Intermediate Hamiltonians for a hollow exponential well in two dimensions

In the continuum in two dimensions, H = −∇² + V(r) (ħ = 1, mass ½), with V(r) = −30r e^(−r). Bound the lowest level E with m = 0 and with |m| = 1, by splitting off a solvable Coulomb Hamiltonian H₀ and projecting the rest on N functions. Errors, in brackets, are relative to the binding energy.

Bounds are rounded outwards (lower ones down, upper ones up), and the Sturmians' κ and Z in the safe direction. Errors come from the printed numbers.

Write H = H₀ + W with W > 0. By Cauchy–Schwarz, W ≥ Σ|i⟩(B⁻¹)ᵢⱼ⟨j| for any N functions, where Bᵢⱼ = ⟨i|1/W|j⟩. Bazley takes H₀'s lowest eigenstates, so the levels are bounded below by those of an N×N matrix, but capped at the first level of H₀ that is left out. Ritz's upper bound uses ⟨i|W|j⟩ in place of B⁻¹. Integrals and eigenvalues are enclosed in interval arithmetic, and errors are measured from the middle of a validated node count's interval. The tables give that matrix's lowest eigenvalue, the cap, and the resulting bounds.

For m = 0, −9.1228197 < E < −9.1228196, and the next level is between −5.296 and −5.295. The base potential −17/r leaves W = 17/r − 30r e^(−r). H₀'s levels begin −289, −289/9 and −11.56, and its first two reduced radial functions are √r e^(−17r) and (1 − 34r/3)√r e^(−17r/3). In the first, ⟨1/W⟩ ≈ 0.00351711, whose inverse 284.324 replaces ⟨W⟩ = 4942478/8575 ≈ 576.382. For N = 2, with normalized functions, B ≈ [[0.003517115, −0.001241780], [−0.001241780, 0.03498635]] and B⁻¹ ≈ [[287.9322, 10.21965], [10.21965, 28.94530]].
N | matrix's lowest | cap | lower | Ritz | lower, next level
1 | −4.676 | −289/9 | −32.2 (253%) | 288 (3260%) | −32.2 (508%)
2 | −12.3902 | −11.56 | −12.40 (36%) | −0.05 (99%) | −11.56 (118%)
3 | −12.325 | −289/49 | −12.33 (35%) | −8.73 (4.3%) | −9.27 (75%)
4 | −12.320 | −289/81 | −12.32 (35%) | −8.94 (2.0%) | −8.59 (62%)
6 | −12.319 | −289/169 | −12.32 (35%) | −9.00 (1.3%) | −8.23 (55%)
The cap sets the lower bound on E at N = 1.

Bound Coulomb states are not complete, but the Sturmians Sₙ, which are √r e^(−κr) times Laguerre polynomials orthonormal in the weight 1/r, are. With a base −Z/r, they make H₀ + κ² diagonal, with entries 2κ(n + 0.5) − Z for n = 0, 1, …. Projecting W on Sₙ/r then proves E ≥ −κ² if that diagonal plus B⁻¹ is positive, and no omitted entry is negative. Any Z ≥ 17 keeps W positive, and Z is taken about as large as the omitted entries allow. The Ritz column uses its own κ, at which −κ² is its result. For N = 1, κ = 5.67 and Z = 17 give the entries −11.33 and 0.01, and B⁻¹ ≈ 16.6045 lifts the first to 5.3. For N = 2, κ = 3.4 and Z = 17 give the entries −13.6, −6.8 and 0. Then B ≈ [[0.0627528, −0.00833894], [−0.00833894, 0.0912901]], and the sum [[2.53135, 1.47353], [1.47353, 4.28869]] has determinant 8.7.
N | κ | Z | lower | Sturmian Ritz | time
1 | 5.67 | 17 | −32.2 (253%) | −3.84 (58%) | 40 ms
2 | 3.4 | 17 | −11.56 (27%) | −7.18 (21%) | 0.2 s
3 | 3.0229 | 21.1 | −9.138 (0.17%) | −8.80 (3.5%) | 0.2 s
4 | 3.02102 | 27 | −9.1266 (0.041%) | −9.1137 (0.10%) | 0.7 s
6 | 3.020411 | 39 | −9.122883 (0.00069%) | −9.12239 (0.0047%) | 0.5 s
From below, two Sturmians beat the best result with six bound states.

For |m| = 1, −7.9717014 < E < −7.9717013, and the next level is between −4.163 and −4.162. With the base −17/r, H₀'s levels begin −289/9, −11.56 and −289/49, and its first two reduced radial functions are r^(3/2) e^(−17r/3) and (1 − 34r/15)r^(3/2) e^(−17r/5). In the first, ⟨1/W⟩ ≈ 0.0283675, whose inverse 35.2516 replaces ⟨W⟩ ≈ 57.2846. For N = 2, with normalized functions, B ≈ [[0.0283675, −0.0251728], [−0.0251728, 0.390691]] and B⁻¹ ≈ [[37.3894, 2.40905], [2.40905, 2.71479]].
N | matrix's lowest | cap | lower | Ritz | lower, next level
1 | 3.14 | −11.56 | −11.56 (45%) | 25.2 (416%) | −11.56 (178%)
2 | −9.245 | −289/49 | −9.25 (16%) | −6.79 (15%) | −5.90 (42%)
3 | −8.6003 | −289/81 | −8.61 (8.0%) | −7.75 (2.8%) | −4.81 (16%)
4 | −8.373 | −289/121 | −8.38 (5.1%) | −7.86 (1.4%) | −4.81 (16%)
6 | −8.237 | −289/225 | −8.24 (3.4%) | −7.912 (0.75%) | −4.77 (15%)
The cap sets the lower bound on E at N = 1.

The deeper base −34/r, tuned for N = 6, has the levels −1156/9, −46.24 and −1156/49. In its lowest state, ⟨1/W⟩ ≈ 0.00540113, whose inverse 185.146 replaces ⟨W⟩ ≈ 252.623. For N = 2, with normalized functions, B ≈ [[0.00540113, −0.00223505], [−0.00223505, 0.0191258]] and B⁻¹ ≈ [[194.555, 22.7358], [22.7358, 54.9423]].
N | matrix's lowest | cap | lower | Ritz | lower, next level
1 | 56.70 | −46.24 | −46.3 (481%) | 125 (1670%) | −46.3 (1010%)
2 | 0.789 | −1156/49 | −23.6 (196%) | 5.5 (169%) | −23.6 (467%)
3 | −7.262 | −1156/81 | −14.28 (79%) | −6.39 (20%) | −14.3 (244%)
4 | −7.972221 | −1156/121 | −9.56 (20%) | −7.97105 (0.0082%) | −9.56 (130%)
6 | −7.972227 | −1156/225 | −7.97223 (0.0066%) | −7.97115 (0.0069%) | −5.14 (23%)
The cap sets the lower bound on E at N = 1, 2, 3 and 4.

With Sturmians, the entries are 2κ(n + 1.5) − Z. For N = 1, κ = 3.4 and Z = 17 give the entries −6.8 and 0, and B⁻¹ ≈ 11.7150 lifts the first to 4.9. For N = 2, κ = 2.8293 and Z = 19.8 give the entries −11.3121, −5.6535 and 0.0051. Then B ≈ [[0.07410250, −0.02800051], [−0.02800051, 0.1220288]], and the sum [[3.46385, 3.39046], [3.39046, 3.31926]] has determinant 0.0022.
N | κ | Z | lower | Sturmian Ritz | time
1 | 3.4 | 17 | −11.56 (45%) | −4.88 (39%) | 80 ms
2 | 2.8293 | 19.8 | −8.005 (0.42%) | −7.34 (7.9%) | 0.2 s
3 | 2.8251 | 25.4 | −7.9812 (0.12%) | −7.950 (0.27%) | 0.3 s
4 | 2.82353 | 31 | −7.97233 (0.0079%) | −7.951 (0.26%) | 0.4 s
6 | 2.8234274 | 42 | −7.971743 (0.00052%) | −7.97102 (0.0085%) | 0.7 s
From below, six Sturmians beat the best result with six bound states.